Ground state of a quantum tree with seven Dirichlet ends

The wires are AB, AC, CD, CE, EF, FG, FH, GI, HK, IJ, JL, KM, AO, EO, GO, HO, IO, JO, KO of length 1. On each, the Hamiltonian is −d²/dx². At an end marked O, ψ = 0. At the vertices A to M, ψ is continuous and its outgoing slopes add up to zero. Bound the lowest level λ₁.

Bounds are rounded outwards (lower ones down, upper ones up), and the tabulated energies are rounded up. Gaps come from the printed bounds.

The total length is 19, and cutting AB, CD, JL or KM would isolate a part from O, so rearrangement onto an interval with one free end gives λ₁ ≥ π²/1444 ≥ 0.00683.

The torsion function w solves −w″ = 1. Its vertex values, named after the vertices, obey Σ(own − neighbour's)/ℓ = Σℓ/2, summed over a vertex's wires, of lengths ℓ:

6A − 2B − 2C = 3
−2A + 2B = 1
−2A + 6C − 2D − 2E = 3
−2C + 2D = 1
−2C + 6E − 2F = 3
−2E + 6F − 2G − 2H = 3
−2F + 6G − 2I = 3
−2F + 6H − 2K = 3
−2G + 6I − 2J = 3
−2I + 6J − 2L = 3
−2H + 6K − 2M = 3
−2J + 2L = 1
−2K + 2M = 1

So (A, B, C, D, E, F, G, H, I, J, K, L, M) = (1570, 1841, 2056, 2327, 1458, 1505, 1100, 1144, 982, 1033, 1114, 1304, 1385)/542.

wire | ℓ | w, with x from the first end | maximum | ∫w | ∫w²
AB | 1 | 785/271 + x − x²/2 | 3.397 at B | 3.2300 | 10.46
AC | 1 | 785/271 + 757x/542 − x²/2 | 3.793 at C | 3.4284 | 11.82
CD | 1 | 1028/271 + x − x²/2 | 4.293 at D | 4.1267 | 17.05
CE | 1 | 1028/271 − 327x/542 − x²/2 | 3.793 at C | 3.3250 | 11.16
EF | 1 | 729/271 + 159x/271 − x²/2 | 2.862 at x = 159/271 | 2.8167 | 7.94
FG | 1 | 1505/542 − 67x/271 − x²/2 | 2.777 at F | 2.4865 | 6.23
FH | 1 | 1505/542 − 45x/271 − x²/2 | 2.777 at F | 2.5271 | 6.42
GI | 1 | 550/271 + 153x/542 − x²/2 | 2.069 at x = 153/542 | 2.0040 | 4.02
HK | 1 | 572/271 + 241x/542 − x²/2 | 2.210 at x = 241/542 | 2.1664 | 4.69
IJ | 1 | 491/271 + 161x/271 − x²/2 | 1.988 at x = 161/271 | 1.9422 | 3.77
JL | 1 | 1033/542 + x − x²/2 | 2.406 at L | 2.2392 | 5.04
KM | 1 | 557/271 + x − x²/2 | 2.555 at M | 2.3887 | 5.73
AO | 1 | 785/271 − 1299x/542 − x²/2 | 2.897 at A | 1.5317 | 3.05
EO | 1 | 729/271 − 1187x/542 − x²/2 | 2.690 at E | 1.4284 | 2.64
GO | 1 | 550/271 − 829x/542 − x²/2 | 2.030 at G | 1.0981 | 1.55
HO | 1 | 572/271 − 873x/542 − x²/2 | 2.111 at H | 1.1387 | 1.67
IO | 1 | 491/271 − 711x/542 − x²/2 | 1.812 at I | 0.9892 | 1.25
JO | 1 | 1033/542 − 381x/271 − x²/2 | 1.906 at J | 1.0363 | 1.38
KO | 1 | 557/271 − 843x/542 − x²/2 | 2.055 at K | 1.1110 | 1.59

For a positive function, the least value of −w″/w is a lower bound (Barta), so λ₁ ≥ 1/max w ≥ 0.2329. As a trial state, w gives λ₁ ≤ ∫w/∫w² ≈ 41.014/107.46, at most 0.3817.

Grounding one more vertex (ψ = 0 there) gives a lowest level of at most λ₂. The new torsion function peaks at 2.492 for A, 3.405 for B, 2.421 for C, 2.483 for D, 5/2 for E, 7/2 for F, 153/38 for G, 4.018 for H, 4.199 for I, 4.255 for J, 4.188 for K, 4.275 for L and 4.243 for M. With C grounded it has A = 1, B = 3/2, D = 1/2, E = 441/367, F = 1545/734, G = 650/367, H = 676/367, I = 627/367, J = 1361/734, K = 705/367, L = 864/367, M = 1777/734 and peaks at M, so Barta gives λ₂ ≥ 0.413.

With more digits, the energy of w is 41.0141/107.463 ≈ 0.38166, and its variance is 19/107.463 − 0.38166² ≈ 0.03114. Temple's bound is 0.38166 − 0.03114/(0.413 − 0.38166), which leaves nothing. Each further step solves −v″ = w and replaces w by v. The table gives its energy and variance, and Temple's bound both with λ₂ ≥ 0.413 and with λ₂ ≥ 0.572, which an exact count of levels proves.

step | upper | variance | lower, with 0.413 | with 0.572 | smaller gap/upper | time so far
1 | 0.3817 | 0.03114 | no bound | 0.2180 | 43% | <1 ms
2 | 0.3526 | 0.00376 | 0.2903 | 0.3354 | 4.9% | 3 ms
3 | 0.34201 | 0.00136 | 0.3228 | 0.3360 | 1.8% | 5 ms
4 | 0.3382 | 0.00048 | 0.3317 | 0.3361 | 0.62% | 8 ms

With the bound on λ₂ at 1.69 times the last energy, this converges slowly. On a wire of length ℓ, a solution of energy k² is fixed by its end values, which allows an exact count. The number of levels below k² is Σ⌊kℓ/π⌋ plus the number of negative Gaussian pivots of the vertex matrix with diagonal Σ cot kℓ and off-diagonals −1/sin kℓ.

Here every kℓ is below π, so only the pivots count.

k | pivots, A to M | count
0.5797 | 4.58, 0.800, 3.19, 0.484, 1.29, 1.99, 2.91, 1.94, 2.87, 3.42, 2.41, 0.506, 0.019 | 0
0.5798 | 4.58, 0.800, 3.19, 0.483, 1.28, 1.99, 2.90, 1.93, 2.86, 3.41, 2.39, 0.503, −0.0017 | 1

The count alone gives 0.33605 ≤ λ₁ ≤ 0.33617. The iteration's best lower bound is sharper, so in all 0.3361 ≤ λ₁ ≤ 0.33617.